A moment hierarchy for spins 1/2 on a polyhedron of 28 triangles and 2 quadrilaterals

All 18 sites have spin s = 1/2. H = Σ J Sᵢ·Sⱼ over 46 bonds:
J = 1 on the path 1–2–…–18, 1–4, 1–5, 2–5, 2–7, 2–11, 2–13, 3–11, 4–9, 4–10, 4–11, 5–7, 5–9, 6–8, 6–9, 7–13, 7–14, 8–14, 8–15, 8–16, 9–16, 10–12, 10–16, 10–18, 11–13, 12–18, 13–18, 14–17, 14–18, 16–18
It has 262,144 states and 8 site symmetries. Enclose its ground-state energy E₀.

Bounds are rounded outwards (lower ones down, upper ones up). Gaps and percentages come from the printed bounds.

Luttinger–Tisza. As a matrix, J + diag(μ) ⪰ 0 for μ = 1.81 on {1,3,15,17}, 3.65 on {2,4,14,16}, 2.5 on {5,8,11,18}, 1.92 on {6,12} and 3.06 on {7,9,10,13}. Then H + ½Σ μSᵢ² is a sum of squares, and E₀ ≥ −½Σ μ s(s+1) = −½(4×1.81×0.75 + 4×3.65×0.75 + 4×2.5×0.75 + 2×1.92×0.75 + 4×3.06×0.75) ≥ −17.9700. With s² instead, unentangled states have ⟨H⟩ ≥ −5.9900.

Or split H into solvable pieces and their symmetry images, and add up the minima. S(A) sums the spins on the sites A:
  0.5 S(1,3)·S(2,4) ≥ −0.5×1×(1 + 1) = −1; likewise S(14,16)·S(15,17)
  0.25 S(1,2,5)² ≥ 0.25×(1/2)×(3/2) = 0.1875 [8 images]
  0.25 S(2,5,7)² ≥ 0.25×(1/2)×(3/2) = 0.1875 [8 images]
  0.25 S(2,7,13)² ≥ 0.25×(1/2)×(3/2) = 0.1875; likewise S(4,9,10)², S(7,13,14)² and S(9,10,16)²
  0.25 S(5,6,7)² ≥ 0.25×(1/2)×(3/2) = 0.1875 [8 images]
Pairs in several pieces get their full J: 2×0.5 = 1 on 1–2, 1–5, 2–5, 2–7, 5–6, 5–7, 6–7, 7–13 (and pairs equivalent by symmetry). Subtract the squares' s(s+1) terms, 21×0.75 = 15.75. So E₀ ≥ −2×1 + 8×0.1875 + 8×0.1875 + 4×0.1875 + 8×0.1875 − 15.75 = −12.5. Luttinger–Tisza's optimum would make 0.5 S(1,3)·S(2,4) ≈ −1.30, below its minimum.

From above, couple spins of sizes a and b to c (a ⊗ b → c), step by step. In a coupled state Sᵢ acts as gᵢS(A) (projection theorem), with g = 1 at first. Joining A to B adds the energy K times the product S(A)·S(B), where K = Σ J gᵢgⱼ over the bonds between them:
  Align S(1,3) to 1: g = 1/2.
  Align S(2,4) to 1: g = 1/2.
  Align S(5,8) to 1: g = 1/2.
  Align S(7,9) to 1: g = 1/2.
  Align S(10,13) to 1: g = 1/2.
  Align S(11,18) to 1: g = 1/2.
  Align S(14,16) to 1: g = 1/2.
  Align S(15,17) to 1: g = 1/2.
  S(1,3) with S(2,4), 1 ⊗ 1 → 0: product (0 − 2 − 2)/2 = −2, K = 4×1×(1/2)×(1/2) = 1, energy −2.
  S(5,8) with S₆, 1 ⊗ 1/2 → 1/2: product (0.75 − 2 − 0.75)/2 = −1, K = 2×1×(1/2) = 1, energy −1; g scales by (2 − 1)/0.75 = 4/3 and −1/3.
  S(5,6,8) with S(7,9), 1/2 ⊗ 1 → 1/2: product (0.75 − 0.75 − 2)/2 = −1, K = 4×1×(1/2)×(2/3) + 2×1×(−1/3)×(1/2) = 1, energy −1; g scales by (0.75 − 1)/0.75 = −1/3 and 4/3.
  S(14,16) with S(15,17), 1 ⊗ 1 → 0: product (0 − 2 − 2)/2 = −2, K = 4×1×(1/2)×(1/2) = 1, energy −2.
  S(11,18) with S₁₂, 1 ⊗ 1/2 → 1/2: product (0.75 − 2 − 0.75)/2 = −1, K = 2×1×(1/2) = 1, energy −1; g scales by (2 − 1)/0.75 = 4/3 and −1/3.
  S(10,13) with S(11,12,18), 1 ⊗ 1/2 → 1/2: product (0.75 − 2 − 0.75)/2 = −1, K = 4×1×(1/2)×(2/3) + 2×1×(−1/3)×(1/2) = 1, energy −1; g scales by (2 − 1)/0.75 = 4/3 and −1/3.
  S(5…9) with S(10,11,12,13,18), 1/2 ⊗ 1/2 → 0: product (0 − 0.75 − 0.75)/2 = −0.75, K = 2×1×(2/3)×(2/3) = 8/9, energy −2/3.
So E₀ ≤ −2×2 − 4×1 − 2/3 = −26/3, with S = 0.

Matrix-product states of spin 1 keeping 10, 30, 100 and 182 multiplets (2 s) certify E₀ ≤ −9.1377, −9.3535, −9.3797 and −9.3799. From below, minimize ⟨H⟩ over moments that obey ⟨O†O⟩ ≥ 0 for O in a growing span of operators, and two commutator conditions that any ground state meets. Quadratics are Sᵢ·Sⱼ, Sᵢ×Sⱼ and the symmetric traceless tensors SᵢᵃSⱼᵇ. Gaps are relative to the best trial energy, −9.3799:
  the identity and the 18 spins, which is Luttinger–Tisza with the best μ (34 moments, <0.1 s): E₀ ≥ −17.9615, gap 91%
  + quadratics on the 46 bonds (383 moments, 0.2 s): E₀ ≥ −10.3623, gap 10%
  + quadratics on 118 pairs within distance 2 (1263 moments, 2 s): E₀ ≥ −10.0386, gap 7.0%
  + quadratics on all 153 pairs (1373 moments, 3 s): E₀ ≥ −9.9518, gap 6.1%
  + ⟨[H, Sᵢ·Sⱼ×Sₖ]⟩ = 0 (1373 moments, 2 s): E₀ ≥ −9.9147, gap 5.7%
  + ⟨[O†, [H, O]]⟩ ≥ 0 (1373 moments, 17 s): E₀ ≥ −9.8437, gap 4.9%
So −0.54688 ≤ E₀/18 ≤ −0.52110. Entanglement gains at least −5.99 + 9.3799 = 3.3899, and the enclosure's width, 0.4638, is 14% of that.

The quadratics gain 8.0097 in reaching −9.9518. That bound falls to −10.1456 (2% of the gain lost) without Sᵢ·Sⱼ, falls to −10.1099 (2% of the gain lost) without Sᵢ×Sⱼ and falls to −9.9627 (under 1% of the gain lost) without the tensors.

Uncertified mean ⟨Sᵢ·Sⱼ⟩ in the last relaxation (trial state in brackets), for 52 of the 153 pairs:
  distance 1: −0.370 (−0.374) on 8 pairs like 1–2, −0.143 (−0.021) on 4 pairs like 1–5, −0.100 (−0.132) on 8 pairs like 2–5, −0.171 (−0.181) on 8 pairs like 2–7, −0.246 (−0.336) on 4 pairs like 5–6, −0.264 (−0.203) on 8 pairs like 5–7, −0.170 (−0.146) on 4 pairs like 6–7
  distance 2: 0.153 (0.212) on 2 pairs like 1–3
  distance 3: −0.078 (−0.024) on 4 pairs like 1–8
  distance 4: 0.105 (0.145) on 2 pairs like 1–15
The pieces' gap of 33% arises as the trial state's unrounded correlations give 0.5 S(1,3)·S(2,4) ≈ −0.75 against −1, 0.25 S(1,2,5)² ≈ 0.30 against 0.1875, 0.25 S(2,5,7)² ≈ 0.30 against 0.1875, 0.25 S(2,7,13)² ≈ 0.32 against 0.1875 and 0.25 S(5,6,7)² ≈ 0.22 against 0.1875.

With ⟨H⟩ at most the trial energy, quadratics and commutators certify that in any ground state ⟨Sᵢ·Sⱼ⟩, averaged over the 4 pairs like 1–5, is in [−0.458, 0.163], which leaves its sign open. Likewise S(S+1) ≤ 4.5, so the total spin is at most 1.